11 to 35 fermions held together by a linear potential

N identical fermions move in the three-dimensional continuum at zero total momentum, with H = Σpᵢ²/2m + Σv(rᵢⱼ) over all pairs and v(r) = r. Units are ħ = m = 1. They have three spin states. Bound the bottom E of the spectrum when these hold 5 + 4 + 2, 8 + 8 + 1 or 18 + 13 + 4 particles.

Bounds are rounded outwards (lower ones down, upper ones up), with each boson energy in the summary rounded up. Gaps come from the printed numbers.

Pairs. At zero total momentum H is the sum over pairs of ap² + v with a = 2/N (Hall–Post), so an even pair is above that operator's lowest even level, and an odd pair above its lowest odd one. Even pairs outnumber odd ones by at most Σ(column − row) over the Young diagram whose columns are the spin populations.
Stars. H is also half the sum, over each choice of a central particle, of the others moving independently around it in ap² + v with a = 1/(N − 1) (Lévy-Leblond). They must fill its levels by Pauli's rule. Let Fₙ be the sum of the lowest n states; labels such as 1p count the levels within a partial wave. A spin state with n particles then contributes [(N − n)Fₙ + nFₙ₋₁]/2.
Upper bounds come from determinants of oscillator orbitals, the lowest being exp(−r²/2s), filled in the order x, y, z, xx, xy, xz, yy, …. With Q quanta, their internal kinetic energy is (Q + (3/2)(N − 1))/2s, and their potential energy is a sum of Talmi integrals Iₖ, the means of v in the densities r²ᵏ exp(−r²/2s). As v is concave in r², any tangent α + λr² lies above it, and that solvable problem bounds E from the same side (envelope theory).

N = 5 + 4 + 2. At a = 2/11 the even and odd levels are at least 1.324 and 1.904. The diagram gives −9, so at least 32 of the 55 pairs are odd, and E ≥ 23 × 1.324 + 32 × 1.904 ≥ 91.3. At a = 1/10 the lowest states are at or above 1.085 (1s), 1.560 (1p ×3) and 1.897 (2s), so E ≥ 3 F₅ + 6 F₄ + 2 F₃ + 4.5 F₂ + F₁ = 3 × 7.662 + 6 × 5.765 + 2 × 4.205 + 4.5 × 2.645 + 1 × 1.085 ≥ 78.9. The determinant has Q = 9 and ⟨H⟩ = 12/s + (73/4)I₀ + (231/8)I₁ + 3I₂ + (39/8)I₃. At s = 0.357, I₀, I₁, … ≈ 0.9535, 1.271, 1.526, 1.743, so ⟨H⟩ ≈ 33.6 + 67.2 and E ≤ 100.8. The tangent at r = 1.28 has α ≈ 0.6400 and λ ≈ 0.3906, so E ≤ 55α + 24√(22λ) ≤ 105.6.

N = 8 + 8 + 1. At a = 2/17 the even and odd levels are at least 1.145 and 1.647. The diagram gives −46, so at least 91 of the 136 pairs are odd, and E ≥ 45 × 1.145 + 91 × 1.647 ≥ 201.4. At a = 1/16 the lowest states are at or above 0.927 (1s), 1.333 (1p ×3), 1.622 (2s) and 1.685 (1d ×5), so E ≥ 9 F₈ + 8 F₇ + 8 F₁ = 9 × 11.603 + 8 × 9.918 + 8 × 0.927 ≥ 191.1. The determinant has Q = 22 and ⟨H⟩ = 23/s + (465/16)I₀ + (149/2)I₁ − (57/8)I₂ + (63/2)I₃ + (129/16)I₄. At s = 0.283, I₀, I₁, … ≈ 0.8489, 1.132, 1.358, 1.552, 1.725, so ⟨H⟩ ≈ 81.3 + 162.1 and E ≤ 243.4. The tangent at r = 1.25 has α ≈ 0.6250 and λ ≈ 0.4000, so E ≤ 136α + 46√(34λ) ≤ 254.7.

N = 18 + 13 + 4. At a = 2/35 the even and odd levels are at least 0.900 and 1.294. The diagram gives −216, so on average at least 405.5 of the 595 pairs are odd, and E ≥ 189.5 × 0.900 + 405.5 × 1.294 ≥ 695.2. At a = 1/34 the lowest states are at or above 0.721 (1s), 1.037 (1p ×3), 1.261 (2s), 1.311 (1d ×5), 1.507 (2p ×3) and 1.559 (1f ×7), so E ≥ 8.5 F₁₈ + 9 F₁₇ + 11 F₁₃ + 6.5 F₁₂ + 15.5 F₄ + 2 F₃ = 8.5 × 23.964 + 9 × 22.405 + 11 × 16.169 + 6.5 × 14.662 + 15.5 × 3.832 + 2 × 2.795 ≥ 743.4. The determinant has Q = 66 and ⟨H⟩ ≈ 58.5/s + 1457.77 √s. At s = 0.186, ⟨H⟩ ≈ 314.52 + 628.70 and E ≤ 943.3. The tangent at r = 1.11 has α ≈ 0.5550 and λ ≈ 0.4505, so E ≤ 595α + 117√(70λ) ≤ 987.3.

Summary. The first bound puts every pair in the even level. The gap is between the best lower bound and the upper one, relative to the trial state's kinetic energy.
N | no Pauli rule | parity | stars | upper bound | gap
5 + 4 + 2 | 72.8 | 91.3 | 78.9 | 100.8 | 28% (parity)
8 + 8 + 1 | 155.7 | 201.4 | 191.1 | 243.4 | 52% (parity)
18 + 13 + 4 | 535.5 | 695.2 | 743.4 | 943.3 | 64% (stars)
Subtracting the energy of a Gaussian state of as many bosons proves that antisymmetry costs at least 91.3 − 73.1 = 18.2 for N = 11, 201.4 − 156.3 = 45.1 for N = 17 and 743.4 − 537.4 = 206.0 for N = 35.